Stability against breakup of charges (−1, −2, −2, +5) of masses (10, 10, 10, 1) in a plane

Four point charges move in a continuous plane, with H = Σ pᵢ²/2mᵢ + Σᵢ<ⱼ qᵢqⱼ/rᵢⱼ and ħ = 1. Particles 1 to 4 have charges −1, −2, −2, +5 and masses 10, 10, 10, 1. E is the bottom of the spectrum, at zero total momentum, with identical particles symmetric in space. Labels such as 14 name groups of particles. Is there a bound state, and by how much?

All bounds are rounded outwards (lower ones down, upper ones up). Percentages come from the printed numbers and, except the first trial function's, are rounded down.

By the HVZ theorem the continuum starts at the lowest breakup into two fragments. A trial energy proves binding only against lower bounds on those. A fragment with no attraction counts as 0, and a pair with attraction −g/r and ν = 1/mᵢ + 1/mⱼ has −2g²/ν. Triples are bounded below by a verified local energy (Barta) or by their pairs. Upper bounds come from Gaussians or from their own breakups. Rounded outwards:
14: g = 5, ν = 1.1, energy [−45.46, −45.45]
24, 34: g = 10, ν = 1.1, energy [−181.82, −181.81]
124, 134: [−227.77, −226.62], at least 24% below its pair 24
234: [−334.53, −333.15], at least 83% below its pair 24

The breakups, up to symmetry, are:
fragments | their charges | energy
234 + 1 | +1, −1 | [−334.53, −333.15]
124 + 3 | +2, −2 | [−227.77, −226.62]
12 + 34 | −3, +3 | [−181.82, −181.81]
14 + 23 | +4, −4 | [−45.46, −45.45]
123 + 4 | −5, +5 | 0
The lowest is 234 + 1. If the lowest breakup has oppositely charged fragments, their 1/r tail binds them. Here every breakup is of that type. So the system is bound whatever a trial function gives.

A first trial function is exp(−Σ aᵢⱼrᵢⱼ²), with a₁₄ = 1.6, a₂₄ = a₃₄ = 96 and the rest zero. Its kinetic energy is Σaν ≈ (1.6 × 1.1 + 2 × 96 × 1.1) ≈ 213. Each ⟨1/r⟩ is √(2π/Ω), where Ω is the pair's resistance in a network of conductances aᵢⱼ: Ω₁₂ = Ω₁₃ = 0.6354, Ω₁₄ = 0.6250, Ω₂₃ = 0.02083, Ω₂₄ = Ω₃₄ = 0.01042. The potential energy is 4 × 3.145 − 5 × 3.171 + 4 × 17.37 − 20 × 24.56 ≈ −425. The total, about −212, is 37% short of −334.53.

Sums of such Gaussians, symmetrized and with every aᵢⱼ locally optimized as a random search adds terms, under a growing cap on their widths, give in ball arithmetic the upper bounds U. Margins are relative, and rounded down.
Gaussians | U | margin below −334.53 | below −333.15 (no proof) | seconds
1 | −281 | −16.1% | −15.7% | 0.02
3 | −330 | −1.36% | −0.946% | 0.08
8 | −343 | 2.53% | 2.95% | 0.3
20 | −345.96 | 3.41% | 3.84% | 0.9
60 | −346.53 | 3.58% | 4.01% | 2.8
200 | −346.57 | 3.59% | 4.02% | 11

U first passes −334.53 with eight Gaussians. The system is bound, by at least 12.0. A separate splitting of H into triples gives E ≥ −374.0, so the binding energy is at most 40.9.

In the last trial state (⟨1/r⟩ is rounded so as to raise the energy, and ⟨r⟩ is uncertified):
pairs | qᵢqⱼ | ⟨1/r⟩ | ⟨r⟩ | ⟨r⟩ of the pair alone
12, 13 | +2 | 16.408 | 0.0952 | –
14 | −5 | 19.132 | 0.0950 | 0.110
23 | +4 | 26.274 | 0.0546 | –
24, 34 | −10 | 38.410 | 0.0495 | 0.0550